Two strictly correlated electrons in a dot of 16 squares

In the continuous plane, the density ρ is constant on unit squares, listed with their lowest corners: A (1,0) 0.1, B (2,0) 0.1, C (1,1) 0.1, D (2,1) 0.2, E (3,1) 0.1, F (0,2) 0.1, G (1,2) 0.2, H (2,2) 0.2, J (3,2) 0.1, K (4,2) 0.1, L (0,3) 0.1, M (1,3) 0.1, P (2,3) 0.2, Q (3,3) 0.1, R (4,3) 0.1, Y (2,4) 0.1. Pairs at distance d repel with w = 1/d. V is the least mean repulsion of any plan, a joint distribution of the 2 positions with density ρ.

Bounds on V are rounded outwards (lower ones down, upper ones up). Gaps come from the printed numbers.

With ∫rρ = (4.8, 5) and ∫r²ρ ≈ 28.93, the mean d² of a pair is at most about 2(28.93 − 48.04/2) = 9.82, which would need a fixed centre of mass. As w is falling and convex in d², V ≥ 0.319.

A plan on cell centres becomes a continuous one, with the same distances, when all particles slide together across their cells. This one gives V ≤ 0.376:
probability | cells | d² | repulsion, rounded
0.1 | AH | 5 | 0.4472
0.1 | BP | 9 | 0.3333
0.1 | CQ | 8 | 0.3536
0.1 | DP | 4 | 0.5000
0.1 | DY | 9 | 0.3333
0.1 | EM | 8 | 0.3536
0.1 | FJ | 9 | 0.3333
0.1 | GK | 9 | 0.3333
0.1 | GR | 10 | 0.3162
0.1 | HL | 5 | 0.4472

For a lower bound, take any plan and round each coordinate up or down at random, independently and without bias, to a mesh of spacing h. That adds a variance of h²/6 on average, so if w″ ≤ κ the repulsion rises by at most κh²/6 for each pair and axis, or κh²/3 in all. Lowering 1/d to (3c² − d²)/(2c³) for d < c makes κ = 2/c³. Whatever the plan, each cell's weight goes equally to its corners, giving node occupations m. So for any potential u on the nodes, the rounded plan costs at least the mesh bound, Σmu + min(repulsion − Σu), minimized over all their configurations. For h = 1 and c = 2.9, with an optimal u rounded:
y = 0, x = 1, 2, 3: m = 0.025, 0.05, 0.025; u = 0.003, 0.039, 0.022
y = 1, x = 1, 2, 3, 4: m = 0.05, 0.125, 0.1, 0.025; u = 0.079, 0.119, 0.105, 0.059
y = 2, x = 0, 1, 2, 3, 4, 5: m = 0.025, 0.1, 0.175, 0.15, 0.075, 0.025; u = 0.042, 0.126, 0.202, 0.182, 0.105, 0.022
y = 3, x = 0, 1, 2, 3, 4, 5: m = 0.05, 0.125, 0.175, 0.15, 0.1, 0.05; u = 0.059, 0.136, 0.219, 0.199, 0.116, 0.039
y = 4, x = 0, 1, 2, 3, 4, 5: m = 0.025, 0.05, 0.1, 0.1, 0.05, 0.025; u = 0.021, 0.096, 0.136, 0.122, 0.076, 0
y = 5, x = 2, 3: m = 0.025, 0.025; u = 0.056, 0.039
Rounded down, Σmu is 0.2570 and the minimum is 0.0742, with particles at (1, 2) and (4, 3).

Finer meshes, with upper bounds from sliding plans across cells of side h (the best of which stands for V in gap/V), give
h | nodes | c | mesh bound | κh²/3, rounded up | V ≥ | V ≤ | gap/V | time
1 | 27 | 2.9 | 0.331 | 0.028 | 0.303 | 0.376 | 21% | 0.01 s
1/2 | 85 | 2.7 | 0.3431 | 0.0085 | 0.3346 | 0.3562 | 6.2% | 0.02 s
1/3 | 175 | 2.8 | 0.3424 | 0.0034 | 0.3390 | 0.3530 | 4.0% | 0.04 s
1/4 | 297 | 2.8 | 0.3428 | 0.0019 | 0.3409 | 0.3520 | 3.2% | 0.1 s
1/6 | 637 | 2.7 | 0.3455 | 0.0010 | 0.3445 | 0.3513 | 1.9% | 0.5 s
1/8 | 1105 | 2.7 | 0.3456 | 0.0006 | 0.3450 | 0.3510 | 1.7% | 2 s

Averages over the finest plan (uncertified):
one electron in | its partner's position | distance
A, around (1.5, 0.5) | (2.7, 3.1) | 2.9
B, around (2.5, 0.5) | (2.3, 3.3) | 2.8
C, around (1.5, 1.5) | (3.4, 3.6) | 2.8
D, around (2.5, 1.5) | (2.2, 4.1) | 2.8
E, around (3.5, 1.5) | (1.4, 3.2) | 2.8
F, around (0.5, 2.5) | (3.3, 2.6) | 2.8
G, around (1.5, 2.5) | (4.3, 2.7) | 2.9
H, around (2.5, 2.5) | (1.9, 2.5) | 2.8
J, around (3.5, 2.5) | (0.7, 2.6) | 2.9
K, around (4.5, 2.5) | (1.6, 2.6) | 2.9
L, around (0.5, 3.5) | (2.9, 2.1) | 2.8
M, around (1.5, 3.5) | (3.2, 1.4) | 2.8
P, around (2.5, 3.5) | (2.1, 0.8) | 2.8
Q, around (3.5, 3.5) | (1.4, 1.6) | 2.8
R, around (4.5, 3.5) | (1.9, 2.2) | 2.9
Y, around (2.5, 4.5) | (2.4, 1.7) | 2.8